A rank-one comparison for the transverse-field Ising model on the complete bipartite graph of 3 + 3 sites

Each site has a spin ½ with Pauli matrices X, Y, Z, and a string is a product of these. Enclose the lowest eigenvalue E₀ of
  H = 2Z₁Z₄ + 2Z₁Z₅ + 2Z₁Z₆ + 2Z₂Z₄ + 2Z₂Z₅ + 2Z₂Z₆ + 2Z₃Z₄ + 2Z₃Z₅ + 2Z₃Z₆ − 3X₁ − 3X₂ − 3X₃ − 3X₄ − 3X₅ − 3X₆

Bounds, including intermediate ones, are rounded outwards (lower ones down, upper ones up). Percentages come from the rounded numbers as printed.

Write H = T + V, with T the field. Flipping all spins changes neither. In the Z basis and in binary order from all up, with the first spin kept up, V = 18, 6, 6, −6, 6, −6, −6, −18, 6, 2, 2, −2, 2, −2, −2, −6, 6, 2, 2, −2, 2, −2, −2, −6, −6, −2, −2, 2, −2, 2, 2, 6. Adding the two minima gives E₀ ≥ −18 − 18 = −36.

By Perron–Frobenius the ground state is even under that flip, and an even excitation of T's ground state φ reverses at least two X's. In the even sector, T's lowest level is −18 and its next is Δ = 2(3 + 3) = 12 higher, so there T ≥ −6 − 12|φ⟩⟨φ|. With D = V + 19.02, this gives H + 25.02 ≥ D − Δ|φ⟩⟨φ|. As D is positive, the right side is nonnegative just when ⟨φ|D⁻¹|φ⟩ ≤ 1/Δ, and φ weights all configurations equally. Counting equal values of V together, 32⟨φ|D⁻¹|φ⟩ is
  1/1.02 + 6/13.02 + 9/17.02 + 9/21.02 + 6/25.02 + 1/37.02 ≤ 2.6650 ≤ 32/12,
which proves E₀ ≥ −25.02.

For an upper bound, take these blocks side by side (unnormalized, with Z = 1 on ↑):
  2|↑↑⟩ + |↑↓⟩ + 7|↓↑⟩ + 2|↓↓⟩ on sites 1 and 5, with ⟨X₁⟩ = ⟨X₅⟩ = 16/29, ⟨Z₁⟩ = −24/29, ⟨Z₅⟩ = 24/29, ⟨Z₁Z₅⟩ = −21/29
  2|↑↑⟩ + |↑↓⟩ + 7|↓↑⟩ + 2|↓↓⟩ on sites 2 and 4, with ⟨X₂⟩ = ⟨X₄⟩ = 16/29, ⟨Z₂⟩ = −24/29, ⟨Z₄⟩ = 24/29, ⟨Z₂Z₄⟩ = −21/29
  2|↑↑⟩ + |↑↓⟩ + 7|↓↑⟩ + 2|↓↓⟩ on sites 3 and 6, with ⟨X₃⟩ = ⟨X₆⟩ = 16/29, ⟨Z₃⟩ = −24/29, ⟨Z₆⟩ = 24/29, ⟨Z₃Z₆⟩ = −21/29
A term's mean is the product of its parts' means in the blocks. This gives ⟨H⟩ = 2·(−24/29)·(24/29) + 2·(−21/29) + 2·(−24/29)·(24/29) + 2·(−21/29) + 2·(−24/29)·(24/29) + 2·(−24/29)·(24/29) + 2·(−24/29)·(24/29) + 2·(−24/29)·(24/29) + 2·(−21/29) − 3·(16/29) − 3·(16/29) − 3·(16/29) − 3·(16/29) − 3·(16/29) − 3·(16/29) ≤ −22.4946.

Hence −25.02 ≤ E₀ ≤ −22.4946, a gap of 56% of the trial energy's depth below the lowest level of the field alone (at −18). Numerically (uncertified) E₀ ≈ −22.9312, so the lower bound has 83% of the slack.